Casimir bounds for Cr₁₂Gd₂ as an open chain of 14

Sites 1, 3…12, 14 are Cr³⁺ (s = 3/2); sites 2, 13 are Gd³⁺ (s = 7/2). H = Σ J Sᵢ·Sⱼ over 13 bonds (model values, cm⁻¹):
J = 4 on 3–4, 4–5, 5–6, 6–7, 7–8, 8–9, 9–10, 10–11, 11–12
J = 1 on 1–2, 2–3, 12–13, 13–14
Bound E₀, the lowest of its 1.1×10⁹ energies, by splitting H into solvable pieces.

Bounds are rounded outwards (lower ones down, upper ones up). Gaps, the slack and its shares come from the printed numbers.

If H is a sum of pieces, E₀ is at least the sum of their lowest eigenvalues. S(A) sums the spins on the sites A, so S(A)² = Σ s(s+1) + 2Σ Sᵢ·Sⱼ. Two such spins of sizes a and b, coupled to c (written a ⊗ b → c), have S(A)·S(B) = [c(c+1) − a(a+1) − b(b+1)]/2. Images are under (1 14)(2 13)(3 12)(4 11)(5 10)(6 9)(7 8).

Minimizing each bond, E₀ ≥ −4×(3/2)×(7/2 + 1) − 9×4×(3/2)×(3/2 + 1) = −162. That would need S₃·S(2,4) = −6.75 − 3.75 = −10.5, below its minimum −9.

A star is a site with some of its neighbours. A linear program shares the couplings among stars:
  S₃·S(2,4) ≥ −(3/2)×(5 + 1) = −9; likewise S₁₂·S(11,13)
  3 S₄·S(3,5) ≥ −3×(3/2)×(3 + 1) = −18; likewise S₁₁·S(10,12)
  S₅·S(4,6) ≥ −(3/2)×(3 + 1) = −6; likewise S₁₀·S(9,11)
  2 S₆·S(5,7) ≥ −2×(3/2)×(3 + 1) = −12; likewise S₉·S(8,10)
  2 S₇·S(6,8) ≥ −2×(3/2)×(3 + 1) = −12; likewise S₈·S(7,9)
  S₁·S₂ ≥ −(3/2)×(7/2 + 1) = −6.75; likewise S₁₃·S₁₄
  S₅·S₆ ≥ −(3/2)×(3/2 + 1) = −3.75; likewise S₉·S₁₀
Pairs in several pieces get their full J: 3 + 1 = 4 on 3–4, 4–5; 2 + 2×1 = 4 on 5–6; 2×2 = 4 on 6–7, 7–8 (and pairs equivalent by symmetry). So E₀ ≥ −2×9 − 2×18 − 2×6 − 2×12 − 2×12 − 2×6.75 − 2×3.75 = −135.

Any state's mean energy bounds E₀ from above. A collinear state with 2, 4, 6, 8, 10, 12, 14 down satisfies every bond and gives −9×9 − 4×5.25 = −102. In a coupled state Sᵢ acts as gᵢS(A) (projection theorem), with g = 1 at first. Joining A to B adds the energy K times the product S(A)·S(B), where K = Σ J gᵢgⱼ over the bonds between them:
  S₁₃ with S₁₄, 7/2 ⊗ 3/2 → 2: product (6 − 15.75 − 3.75)/2 = −6.75, K = 1, energy −6.75; g scales by (15.75 − 6.75)/6 = 3/2 and −1/2.
  S₁ with S₂, 3/2 ⊗ 7/2 → 2: product (6 − 3.75 − 15.75)/2 = −6.75, K = 1, energy −6.75; g scales by (3.75 − 6.75)/6 = −1/2 and 3/2.
  S(1,2) with S₄, 2 ⊗ 3/2 → 7/2: product (15.75 − 6 − 3.75)/2 = 3, K = 0, energy 0; g scales by (6 + 3)/15.75 = 4/7 and 3/7.
  S(1,2,4) with S₃, 7/2 ⊗ 3/2 → 2: product (6 − 15.75 − 3.75)/2 = −6.75, K = 1×(6/7) + 4×(3/7) = 18/7, energy −243/14; g scales by (15.75 − 6.75)/6 = 3/2 and −1/2.
  S(1,2,3,4) with S₆, 2 ⊗ 3/2 → 7/2: product (15.75 − 6 − 3.75)/2 = 3, K = 0, energy 0; g scales by (6 + 3)/15.75 = 4/7 and 3/7.
  S(1,2,3,4,6) with S₅, 7/2 ⊗ 3/2 → 2: product (6 − 15.75 − 3.75)/2 = −6.75, K = 4×(18/49) + 4×(3/7) = 156/49, energy −1053/49; g scales by (15.75 − 6.75)/6 = 3/2 and −1/2.
  S(1…6) with S₈, 2 ⊗ 3/2 → 7/2: product (15.75 − 6 − 3.75)/2 = 3, K = 0, energy 0; g scales by (6 + 3)/15.75 = 4/7 and 3/7.
  S₁₁ with S(13,14), 3/2 ⊗ 2 → 7/2: product (15.75 − 3.75 − 6)/2 = 3, K = 0, energy 0; g scales by (3.75 + 3)/15.75 = 3/7 and 4/7.
  S(11,13,14) with S₁₂, 7/2 ⊗ 3/2 → 2: product (6 − 15.75 − 3.75)/2 = −6.75, K = 4×(3/7) + 1×(6/7) = 18/7, energy −243/14; g scales by (15.75 − 6.75)/6 = 3/2 and −1/2.
  S₉ with S(11,12,13,14), 3/2 ⊗ 2 → 7/2: product (15.75 − 3.75 − 6)/2 = 3, K = 0, energy 0; g scales by (3.75 + 3)/15.75 = 3/7 and 4/7.
  S(1…6,8) with S₇, 7/2 ⊗ 3/2 → 2: product (6 − 15.75 − 3.75)/2 = −6.75, K = 4×(18/49) + 4×(3/7) = 156/49, energy −1053/49; g scales by (15.75 − 6.75)/6 = 3/2 and −1/2.
  S(1…8) with S(9,11,12,13,14), 2 ⊗ 7/2 → 3/2: product (3.75 − 6 − 15.75)/2 = −9, K = 4×(3/7)×(9/14) = 54/49, energy −486/49; g scales by (6 − 9)/3.75 = −4/5 and 9/5.
  S(1…9,11,12,13,14) with S₁₀, 3/2 ⊗ 3/2 → 0: product (0 − 3.75 − 3.75)/2 = −3.75, K = 4×(27/35) + 4×(162/245) = 1404/245, energy −1053/49.
So E₀ ≤ −2×6.75 − 2×243/14 − 3×1053/49 − 486/49 = −12015/98, with S = 0.

method | certified E₀ | relative gap to −127.05
13 bonds | ≥ −162.00 | 28%
+ 12 stars | ≥ −135.00 | 6.3%
+ mixtures of S(A)², S(B)², S(A)·S(B) on pairs, ≤ 6 connected sites, stars or bicliques (0.1 s) | ≥ −135.00 | 6.3%
SDP, ⟨O†O⟩ ≥ 0 for O linear in the spins (49 moments, <0.1 s) | ≥ −165.75 | 30%
SDP, O quadratic (2177 moments, 7 s) | ≥ −127.93 | 0.69%
collinear | ≤ −102.00 | 20%
coupled | ≤ −122.60 | 3.5%
matrix-product state (80 multiplets kept, S = 0, 1 s) | ≤ −127.05 | 0

Uncertified ⟨Sᵢ·Sⱼ⟩, averaged over images, in the matrix-product state (coupled state in brackets): −6.72 (−6.75) on 1–2, −5.56 (−5.79) on 2–3, −2.93 (−2.89) on 3–4, −2.81 (−2.48) on 4–5, −2.83 (−2.89) on 5–6, −2.84 (−2.48) on 6–7, −2.82 (−2.89) on 7–8. The last split's slack, −127.05 + 135 = 7.95, divides among its pieces by how far their means in that state (from unrounded correlations) exceed their minima:
piece | mean | minimum | share with images
S₅·S₆ | −2.83 | −3.75 | 23%
3 S₄·S(3,5) | −17.22 | −18 | 20%
2 S₇·S(6,8) | −11.31 | −12 | 17%
2 S₆·S(5,7) | −11.32 | −12 | 17%
S₃·S(2,4) | −8.49 | −9 | 13%
S₅·S(4,6) | −5.64 | −6 | 9%
S₁·S₂ | −6.719 | −6.75 | 1%